Weighted cluster bounds for the spinless model with two repulsions on the Union Jack lattice at n = 3/4

Spinless fermions move on an infinite two-dimensional lattice with sites A and B in each cell. Each cell's bonds, with the far end's cell offset in brackets, are of three types:
  α (half-diagonals): A–B, B–A(1,0), B–A(0,1), B–A(1,1), with t = 1, V = 3
  β (sides): A–A(1,0), A–A(0,1), with t = 1, V = 3
  γ (farther pairs): A–A(1,1), A–A(1,−1), with t = 0, V = 1.5
Coordination numbers are 12 for A, and 4 for B.

  H = Σ_bonds [−t T_ij + V n_i n_j],

with T_ij = c†_i c_j + h.c. and n_i = c†_i c_i. There are n = 3/4 fermions per site, or 3/2 per cell, and e is the ground-state energy per site. How well do clusters of 2 to 14 sites bound e from below?

Bounds are rounded outwards (lower ones down, upper ones up), and levels are rounded down unless marked “about”; a tiny safety margin can shift even round values. Unless stated otherwise, gaps and percentages come from the printed numbers.

Single bonds. Sharing each site's terms equally among its bonds writes H − μ Σ n_i, with μ = 37.5, as a sum of two-site operators h.
  α, 4 per cell (1 = A, 2 = B): h = −T_12 + 3 n_1 n_2 − 3.125 n_1 − 9.375 n_2. With N = 0 to 2 fermions the lowest levels are 0, −6.25 − 0.125√689 ≥ −9.5312 and −9.5.
  β, 2 per cell (1 = A, 2 = A): h = −T_12 + 3 n_1 n_2 − 3.125(n_1 + n_2). The levels are 0, −4.125 and −3.25.
  γ, 2 per cell (1 = A, 2 = A): h = 1.5 n_1 n_2 − 3.125(n_1 + n_2). The levels are 0, −3.125 and −4.75.
A cell has ⟨Σ n_i⟩ = 1.5, so e ≥ [4 × (−9.5312) + 2 × (−4.125) + 2 × (−4.75) + 37.5 × 1.5]/2 = 0.1876.

Upper bounds come from trial states. Uncorrelated sites, filled at random, have energy 5.90625. A Hartree–Fock state in a doubled cell (densities that differ by up to 0.71 on equivalent sites) gives e ≤ 3.5086. Separate strips holding 19/24 of the bonds, in matrix-product states of bond dimension 50, give e ≤ 3.5386. A gap is the distance from a lower bound to 3.5086, relative to the energy 5.90625 − 3.5086 ≈ 2.3977 gained over the uncorrelated sites.

Anderson's clusters. Averaging a ground state over the lattice's symmetries keeps its energy and gives equivalent terms equal means. So if a cluster operator h has the same total coefficient, for each type of term, as one cell of H − μ Σ n_i, then 2e − 1.5μ = ⟨h⟩, which is at least the lowest level λ of h over all sectors of particle number. Each bound has its own best μ, and a cluster's means refer to a mixture of the lowest states of h with the right density. Several clusters (I, II, …) may share h, and then their λ add. In equal sharing, each of them counts once for every symmetric copy that it has per cell. The table gives the lower bound on e when each total is shared equally, and when the shares are optimized. Sites are named by position, so B10 is site B of cell (1,0).
row | sites | shape | bonds | largest sector | equal weights | optimized | gap | seconds
(a) | A00 B00 A01; A00 B00 A11 | triangle; triangle | 2α 1β; 2α 1γ | 3 | 1.9292 | 1.9999 | 63% | <0.1
(b) | A00 B00 A01 A10 | complete graph | 3α 2β 1γ | 6 | 3.0365 | 3.0428 | 19% | <0.1
(c) | A00 B00 A01 A10 A11 | complete graph | 4α 4β 2γ | 10 | 3.2499 | 3.2499 | 11% | <0.1
(d) | A00 B00 A01 B01 A10 A11 | eleven triangles | 6α 4β 2γ | 20 | 2.5589 | 3.2499 | 11% | 0.1
(e) | A00 B00 A01 B01 A02 A10 A11 | 14 triangles | 7α 5β 3γ | 35 | 2.1997 | 3.3206 | 7.8% | 0.6
(f) | A00 B00 A01 B01 A02 A10 A11 A12 | 20 triangles | 8α 7β 4γ | 70 | 2.4093 | 3.3597 | 6.2% | 0.3
(g) | A00 B00 A01 B01 A02 A10 B10 A11 A12 | 21 triangles | 10α 7β 4γ | 126 | 2.0647 | 3.3598 | 6.2% | 1
(h) | A00 B00 A01 B01 A10 A11 B11 A12 A21 A22 | 25 triangles | 11α 8β 6γ | 252 | 2.4050 | 3.3974 | 4.6% | 1
(i) | A00 B00 A01 B01 A02 A10 B10 A11 A12 A21 | 25 triangles | 11α 8β 6γ | 252 | 2.0500 | 3.3998 | 4.5% | 4
(j) | A00 B00 A01 B01 A02 A10 B10 A11 B11 A12 A20 A21 | 34 triangles | 15α 10β 7γ | 924 | 2.1506 | 3.4167 | 3.8% | 3
(k) | A00 B00 A01 B01 A02 B02 A10 B10 A11 B11 A12 A20 A21 A22 | 41 triangles | 18α 12β 8γ | 3432 | 2.0848 | 3.4301 | 3.3% | 33
With equal weights (d), (e), (f), (g), (h), (i), (j) and (k) each lose to some smaller cluster. Optimized, (e) with 7 sites beats every equal-weight row.

Number the sites as listed, from 1. Row (a) has bonds α 12 23, β 13 in I and α 12 23, γ 13 in II. Its optimized weights, at μ = 30.81, round to
  h on I = −4(T_12 + T_23)/2 − 2 T_13 + 7.87(n_1 n_2 + n_2 n_3)/2 + 6 n_1 n_3 − 20.69(n_1 + n_3)/2 − 20.51 n_2.
  h on II = 4.13(n_1 n_2 + n_2 n_3)/2 + 3 n_1 n_3 − 10.12(n_1 + n_3)/2 − 10.3 n_2.
With 0, 1, 2, … fermions the lowest levels are about 0.00, −21.39, −28.920, −27.33 on I; 0.00, −10.30, −13.295, −13.290 on II. The proved minima give e ≥ [−28.9201 − 13.2951 + 30.81 × 1.5]/2 = 1.9999.

Row (b) has bonds α 12 23 24, β 13 14, γ 34. Its optimized weights, at μ = 21, round to
  h = −1.66 T_12 − 2.34(T_23 + T_24)/2 − 2(T_13 + T_14)/2 + 4 n_1 n_2 + 8(n_2 n_3 + n_2 n_4)/2 + 6(n_1 n_3 + n_1 n_4)/2 + 3 n_3 n_4 − 7 n_1 − 14(n_3 + n_4)/2 − 21 n_2.
The levels are about 0.00, −21.42, −25.414, −25.414, −21.00. The proved minimum gives e ≥ [−25.4143 + 21 × 1.5]/2 ≥ 3.0428.

Row (d) has bonds α 12 23 25 26 34 46, β 13 15 36 56, γ 16 35. Its optimized weights, at μ = 22.19, round to
  h = −2(T_12 + T_25)/2 − 2(T_23 + T_26)/2 − (T_13 + T_56)/2 − 0.5 T_15 − 0.5 T_36 + 5.14(n_1 n_2 + n_2 n_5)/2 + 3.45(n_2 n_3 + n_2 n_6)/2 + 3.41(n_3 n_4 + n_4 n_6)/2 + 3(n_1 n_3 + n_5 n_6)/2 + 1.8 n_1 n_5 + 1.2 n_3 n_6 + 3(n_1 n_6 + n_3 n_5)/2 − 10.54(n_1 + n_5)/2 − 11.65(n_3 + n_6)/2 − 11.05 n_2 − 11.14 n_4.
The levels are about 0.00, −11.81, −22.86, −25.80, −26.785, −26.35, −23.38. The proved minimum gives e ≥ [−26.7851 + 22.19 × 1.5]/2 ≥ 3.2499.

Row (f) has bonds α 12 23 26 27 34 45 47 48, β 13 16 35 37 58 67 78, γ 17 36 38 57. In its certificate, at μ = 21.22, h is the sum over rows of the coefficient times the average of the operators.
operators | equal share | mean at equal shares (uncertified) | optimized coefficient, rounded
T_ij on α bonds, total −4:
  T_12, T_26, T_45, T_48 | 1/2 | −0.01 | −1.98
  T_23, T_27, T_34, T_47 | 1/2 | 0.13 | −2.02
T_ij on β bonds, total −2:
  T_13, T_35, T_67, T_78 | 4/7 | 0.20 | −1.1
  T_16, T_58 | 2/7 | 0.49 | −0.45
  T_37 | 1/7 | 0.0004 | −0.45
n_i n_j on α bonds, total 12:
  n_1 n_2, n_2 n_6, n_4 n_5, n_4 n_8 | 1/2 | 0.74 | 5.68
  n_2 n_3, n_2 n_7, n_3 n_4, n_4 n_7 | 1/2 | 0.03 | 6.32
n_i n_j on β bonds, total 6:
  n_1 n_3, n_3 n_5, n_6 n_7, n_7 n_8 | 4/7 | 0.01 | 3.5
  n_1 n_6, n_5 n_8 | 2/7 | 0.50 | 0.26
  n_3 n_7 | 1/7 | 0.001 | 2.24
n_i on A, total −21.22:
  n_1, n_5, n_6, n_8 | 2/3 | 0.75 | −9.32
  n_3, n_7 | 1/3 | 0.03 | −11.9
The terms that leave no choice add 3(n_1 n_7 + n_3 n_6 + n_3 n_8 + n_5 n_7)/4 − 21.22(n_2 + n_4)/2.
The levels are about 0.00, −10.91, −21.52, −24.63, −25.108, −25.113, −25.109, −24.66, −21.44. The proved minimum gives e ≥ [−25.1131 + 21.22 × 1.5]/2 ≥ 3.3584. A separate certificate, not shown, has less rounded coefficients, and its own minimum over all particle numbers gives 3.3597. Equal weights let ⟨n_1⟩ exceed ⟨n_3⟩ by 0.72, and the optimum brings both to about 0.50.

Reweighting (f) gains 0.9504, or 86% of its gap at equal weights. By the unrounded bounds of separate runs, reweighting only n_i n_j gives 98% of that gain, only n_i gives 91% and only T_ij gives 19%. Reweighting all but n_i n_j gives 97%, all but n_i gives over 99% and all but T_ij gives 98%.

The gap 0.1489 of (f) splits among the terms of H by the difference of their uncertified means:
term | coefficient per site | mean in the bound | in the best trial state | part of the gap
T_ij on α bonds | −2 | 0.0050 | 0.0223 | −0.0346
T_ij on β bonds | −1 | 0.4661 | 0.3185 | 0.1476
n_i n_j on α bonds | 6 | 0.5002 | 0.5009 | 0.0042
n_i n_j on β bonds | 3 | 0.1343 | 0.1001 | −0.1026
n_i n_j on γ bonds | 1.5 | 0.2879 | 0.3775 | 0.1344
These approximate parts add up to 0.1490.

Result: 3.4301 ≤ e ≤ 3.5086, a gap of 3.3%. The lower bound comes from row (k), by a separate certificate that is not shown.